Relaxation rate of a birth–death process with saturable gain

A count n = 0, 1, 2, … rises by one at rate b(n) = 12n²/(n² + 25) + (n + 1)/(n + 4) (cooperative self-activation + saturable gain) and falls by one at rate d(n) = 0.5n + 0.2n(n − 1) + 0.02n(n − 1)(n − 2) (decay + pairwise competition + three-body loss). Bound the generator's gap Δ, with no cut-off on n.

Bounds are rounded outwards (lower ones down, upper ones up). Percentages come from the printed bounds.

For any observable f, the differences f(n+1) − f(n) decay under a tridiagonal matrix whose row n is −d(n), a(n) = b(n) + d(n+1), −b(n+1). Constants drop out, so its lowest level is Δ. A positive trial vector with successive ratios v(n) gives Chen's Barta-type bound Δ ≥ inf κ(n), κ = a(n) − d(n)/v(n−1) − b(n+1)v(n).
With v = 1, κ = (3n⁸ + 50n⁷ + 479n⁶ + 3435n⁵ + 17768n⁴ + 40015n³ − 84200n² − 350250n − 72500)/[50(n + 5)(n + 4)(n² + 25)(n² + 2n + 26)], and runs −29/260, −0.394, −0.173, 0.500, 1.46, 2.58, …. Its least value is at n = 1, and gives no bound.

From π(n+1)/π(n) = b(n)/d(n+1), the equilibrium π runs 0.404, 0.202, 0.124, 0.095, 0.073, 0.050, 0.029, 0.014, 0.0056, …, with median 1. Hardy's inequality gives Δ ≥ 1/(4B), where B is the largest product of a tail's probability and the resistance Σ1/(πb) between it and the median. From the unrounded π, the largest on each side are 1/b(0) = 4 for n = 0 and 0.270 × 9.48 for n ≥ 3. So Δ ≥ 1/(4 × 4) ≥ 0.0625.

To force κ ≥ x, take p(n) = b(n+1)v(n) from the pivots p(n) = a(n) − x − b(n)d(n)/p(n−1). Long values of b, d and a are shown to five digits, but used unrounded:
n | b | d | a | p at x = 0.268, rounded down | at 0.269, up
0 | 0.25 | 0 | 0.75 | 0.482 | 0.481
1 | 56/65 | 0.5 | 147/65 | 1.099 | 1.097
2 | 125/58 | 1.4 | 3607/725 | 1.961 | 1.956
3 | 446/119 | 2.82 | 8.6279 | 2.97 | 2.956
4 | 1741/328 | 4.88 | 13.008 | 4.018 | 3.977
5 | 20/3 | 7.7 | 271/15 | 5.022 | 4.891
6 | 4747/610 | 11.4 | 7284/305 | 5.948 | 5.475
7 | 3530/407 | 16.1 | 30.593 | 6.848 | 4.82
8 | 3339/356 | 21.92 | 38.359 | 8.068 | −4.563
9 | 6848/689 | 28.98 | 47.339 | 11.37 | –
10 | 727/70 | 37.4 | 2019/35 | – | –
As p(9) ≥ b(10), continue with v = 1. Then κ(10 + j) − 0.268 ≥ (15j⁸ + 1450j⁷ + 61828j⁶ + 1521118j⁵ + 23646777j⁴ + 237976372j³ + 1512641920j² + 5535724600j + 8884222500)/[250(j + 14)(j + 15)(j² + 20j + 125)(j² + 22j + 146)] ≥ 0, so Δ ≥ 0.268. The pivot −4.563 shows that a finite block has a level at or below 0.269, so Δ ≤ 0.269.

The same two tests, with x optimized:
pivots kept | tail v | Δ ≥ | Δ ≤ | width over the best upper bound | seconds
2 | 1 | none | 0.505 | – | 0.4
3 | 1 | none | 0.394 | – | 0.4
5 | 1 | 0.184 | 0.300 | 43% | 0.4
7 | 1 | 0.2636 | 0.2732 | 3.6% | 0.5
9 | 1 | 0.26819 | 0.26878 | 0.22% | 0.3
10 | 1 | 0.268360 | 0.268477 | 0.044% | 0.4
12 | 1 | 0.268395 | 0.268398 | 0.0011% | 0.4

So 0.268395 ≤ Δ ≤ 0.268398, a width of 0.0011% of the upper bound. Hardy reaches 23% of that bound. The test function n has ⟨b⟩/Var n ≈ 2.05/3.67, about 2.08 times that bound (uncertified).